Sums of squares for a spin-½ chain of period two with YYX, ZYY, YY and Z terms

Each cell n ∈ ℤ has two spins ½, with Pauli matrices (Xₙ, Yₙ, Zₙ) and (X′ₙ, Y′ₙ, Z′ₙ), and

H = Σₙ [−Y′ₙYₙ₊₁X′ₙ₊₁ + 2 ZₙY′ₙYₙ₊₁ − YₙY′ₙ + Z′ₙ].

Bound the ground-state energy per cell, e, by writing H as a constant plus squares.

Bounds are rounded outwards (lower ones down, upper ones up), but values after ≈ are rounded to the nearest. Gaps come from the printed numbers, unless stated otherwise.

Term by term, e ≥ −5. Anticommuting terms do better, with a term shared among its translates where that helps: (−Y′₁Y₂X′₂ − Y₂Y′₂ + Z′₂)² = 3 and (Z₁Y′₁Y₂ + Z₂Y′₂Y₃)² = 2, so e ≥ −√3 − √2 ≥ −3.147.

A square A†A has a nonnegative mean, and a Pauli string's lies in [−1, 1]. Write ≃ for equality once summed over translates.
A = 8 + 2Z′₂ − 4Y₂Y′₂ − 2iY′₁Z′₂ + 3Z₁Y′₁Y₂ + 5Z₂Y′₂Y₃ has A†A = 122 + 32Z′₂ − 64Y₂Y′₂ + 48Z₁Y′₁Y₂ − 16Y′₁Y₂X′₂ + 80Z₂Y′₂Y₃ − 24Z₁Y′₁Y′₂ + 12Z₁Y′₁Y₂Z′₂ + 20Y′₁Z₂X′₂Y₃ ≃ 122 + 32Z′₁ − 64Y₁Y′₁ + 128Z₁Y′₁Y₂ − 16Y′₁Y₂X′₂ − 24Z₁Y′₁Y′₂ + 12Z₁Y′₁Y₂Z′₂ + 20Y′₁Z₂X′₂Y₃.
B = 4Z′₂ − 9Y₂Y′₂ + 5X′₁Z′₂ − 10iY′₁Z′₂ + 2Z′₁Z′₂ − 5Z₁Y′₁Y₂ − 3Z₂Y′₂Y₃ has B†B = 260 + 116Z′₁ − 180Y′₁Y₂X′₂ + 90Z₁Y′₁Y′₂ − 40Z₁Y′₁Y₂Z′₂ − 60Y′₁Z₂X′₂Y₃.
The summand of H is then ≃ (1/64) A†A + (1/240) B†B − 287/96 + (1/60) Z′₁ − (1/48) Z₁Y′₁Y₂Z′₂ − (1/16) Y′₁Z₂X′₂Y₃, so e ≥ −287/96 − 1/60 − 1/48 − 1/16 = −1483/480 ≈ −3.0896.

Matrix-product states of bond dimension χ give e ≤ −2.278 (χ = 2), −2.518 (χ = 4), −2.666 (χ = 8), −2.689 (χ = 16) and −2.690 (χ = 32). From its unrounded means, the best has ⟨A†A⟩ = 5.93 and ⟨B†B⟩ = 55.2. With their weights these contribute 0.093 + 0.230 = 0.323 to its excess of about 0.400 over −1483/480, and the leftover strings the rest. The best product state found has −2.137, which puts the correlation energy at about 0.553. Gaps to −2.690 below are fractions of that.

A semidefinite program finds the best squares built from all strings, of limited length, in a window of sites (ordered 1, 1′, 2, …), with leftover terms of H bounded by their size:

most factors | most sites spanned | window | strings | e ≥ | gap | time
1 | 1 | 4 | 13 | −4.415 | 312% | 0.01 s
1 | 1 | 12 | 37 | −4.415 | 312% | 0.02 s
2 | 2 | 4 | 40 | −3.286 | 108% | 0.02 s
2 | 2 | 10 | 112 | −3.255 | 102% | 0.5 s
2 | 3 | 6 | 100 | −2.963 | 49% | 0.3 s
3 | 3 | 4 | 112 | −3.285 | 108% | 0.1 s
3 | 3 | 6 | 208 | −2.789 | 18% | 3 s
2 | 3 | 10 | 184 | −2.957 | 48% | 5 s

So −2.789 ≤ e ≤ −2.690. The lower bound comes from the row (3, 3, 6), by a separate certificate that is not printed. The row (2, 3, 6) falls from −2.963 to −3.055 when the squares may not use ZₙZₙ₊₁ anywhere, −3.040 without Z′ₙYₙ₊₁, −2.992 without ZₙX′ₙ, −2.975 without X′ₙ, −2.975 without Y′ₙYₙ₊₁, −2.974 without Zₙ and −2.972 without Y′ₙ. Dropping YₙY′ₙ alone widens its unrounded gap by under 2%. Other strings, which it uses no more than these, were not tested.

uncertified mean | best row's optimum | trial state
Y′ₙYₙ₊₁X′ₙ₊₁ | 0.601 | 0.539
ZₙY′ₙYₙ₊₁ | −0.644 | −0.585
YₙY′ₙ | 0.541 | 0.603
Z′ₙ | −0.358 | −0.378
ZₙY′ₙY′ₙ₊₁ | −0.433 | −0.468
ZₙY′ₙYₙ₊₁Z′ₙ₊₁ | 0.283 | 0.287
Y′ₙZₙ₊₁X′ₙ₊₁Yₙ₊₂ | 0.248 | 0.173